Casimir bounds for Gd₆Fe₂ as an 8-site fragment of the body-centred cubic lattice

Sites 1, 2, 3, 6, 7, 8 are Gd³⁺ (s = 7/2); sites 4, 5 are Fe³⁺ (s = 5/2). H = Σ J Sᵢ·Sⱼ over 10 bonds (model values, cm⁻¹):
J = 2 on 1–4, 1–5, 2–4, 2–5, 4–7, 4–8, 5–7, 5–8
J = 1 on 3–5, 4–6
Bound E₀, the lowest of its 9,437,184 energies, by splitting H into solvable pieces.

Bounds are rounded outwards (lower ones down, upper ones up). Gaps, the slack and its shares come from the printed numbers.

If H is a sum of pieces, E₀ is at least the sum of their lowest eigenvalues. S(A) sums the spins on the sites A, so S(A)² = Σ s(s+1) + 2Σ Sᵢ·Sⱼ. Two such spins of sizes a and b, coupled to c (written a ⊗ b → c), have S(A)·S(B) = [c(c+1) − a(a+1) − b(b+1)]/2. Images are under the 48 symmetries generated by (7 8), (2 7), (3 6)(4 5) and (1 2).

Minimizing each bond, E₀ ≥ −8×2×(5/2)×(7/2 + 1) − 2×(5/2)×(7/2 + 1) = −202.5. That would need S₄·S(1,2,6,7,8) = −5×11.25 = −56.25, below its minimum −46.25.

A star is a site with some of its neighbours. A linear program shares the couplings among stars:
  S₄·S(1,2,6,7,8) ≥ −(5/2)×(35/2 + 1) = −46.25; likewise S₅·S(1,2,3,7,8)
  S₄·S(1,2,7,8) ≥ −(5/2)×(14 + 1) = −37.5; likewise S₅·S(1,2,7,8)
Pairs in several pieces get their full J: 2×1 = 2 on 1–4 (and pairs equivalent by symmetry). So E₀ ≥ −2×46.25 − 2×37.5 = −167.5. Bicliques such as S(4,5)·S(1,2,7,8) gain nothing.

Any state's mean energy bounds E₀ from above. A collinear state with 4, 5 down satisfies every bond and gives −8×17.5 − 2×8.75 = −157.5. In a coupled state Sᵢ acts as gᵢS(A) (projection theorem), with g = 1 at first. Joining A to B adds the energy K times the product S(A)·S(B), where K = Σ J gᵢgⱼ over the bonds between them:
  Align S(1,2,7,8) to 14: g = 1/4.
  S(1,2,7,8) with S₄, 14 ⊗ 5/2 → 23/2: product (143.75 − 210 − 8.75)/2 = −37.5, K = 4×2×(1/4) = 2, energy −75; g scales by (210 − 37.5)/143.75 = 6/5 and −1/5.
  S(1,2,4,7,8) with S₃, 23/2 ⊗ 7/2 → 15: product (240 − 143.75 − 15.75)/2 = 40.25, K = 0, energy 0; g scales by (143.75 + 40.25)/240 = 23/30 and 7/30.
  S(1,2,3,4,7,8) with S₅, 15 ⊗ 5/2 → 25/2: product (168.75 − 240 − 8.75)/2 = −40, K = 4×2×(23/100) + 1×(7/30) = 311/150, energy −1244/15; g scales by (240 − 40)/168.75 = 32/27 and −5/27.
  S(1…5,7,8) with S₆, 25/2 ⊗ 7/2 → 16: product (272 − 168.75 − 15.75)/2 = 43.75, K = 1×(−368/2025) = −368/2025, energy −644/81.
So E₀ ≤ −75 − 1244/15 − 644/81 < −165.88, with S = 16.

method | certified E₀ | relative gap to −166.7400
10 bonds | ≥ −202.50 | 21%
+ 56 stars | ≥ −167.50 | 0.46%
+ 11 bicliques | ≥ −167.50 | 0.46%
+ mixtures of S(A)², S(B)², S(A)·S(B) (0.2 s) | ≥ −167.50 | 0.46%
SDP, ⟨O†O⟩ ≥ 0 for O linear in the spins (7 moments, <0.1 s) | ≥ −211.31 | 27%
SDP, O quadratic (55 moments, <0.1 s) | ≥ −166.7445 | 0.0027%
collinear | ≤ −157.50 | 5.5%
coupled | ≤ −165.88 | 0.52%
matrix-product state (35 multiplets kept, S = 16, 1 s) | ≤ −166.7400 | 0

Uncertified ⟨Sᵢ·Sⱼ⟩, averaged over images, in the matrix-product state (coupled state in brackets): −9.33 (−9.29) on 1–4, −8.76 (−8.64) on 3–5. The last split's slack, −166.74 + 167.5 = 0.76, divides among its pieces by how far their means in that state (from unrounded correlations) exceed their minima:
piece | mean | minimum | share with images
S₄·S(1,2,7,8) | −37.305 | −37.5 | 51%
S₄·S(1,2,6,7,8) | −46.065 | −46.25 | 49%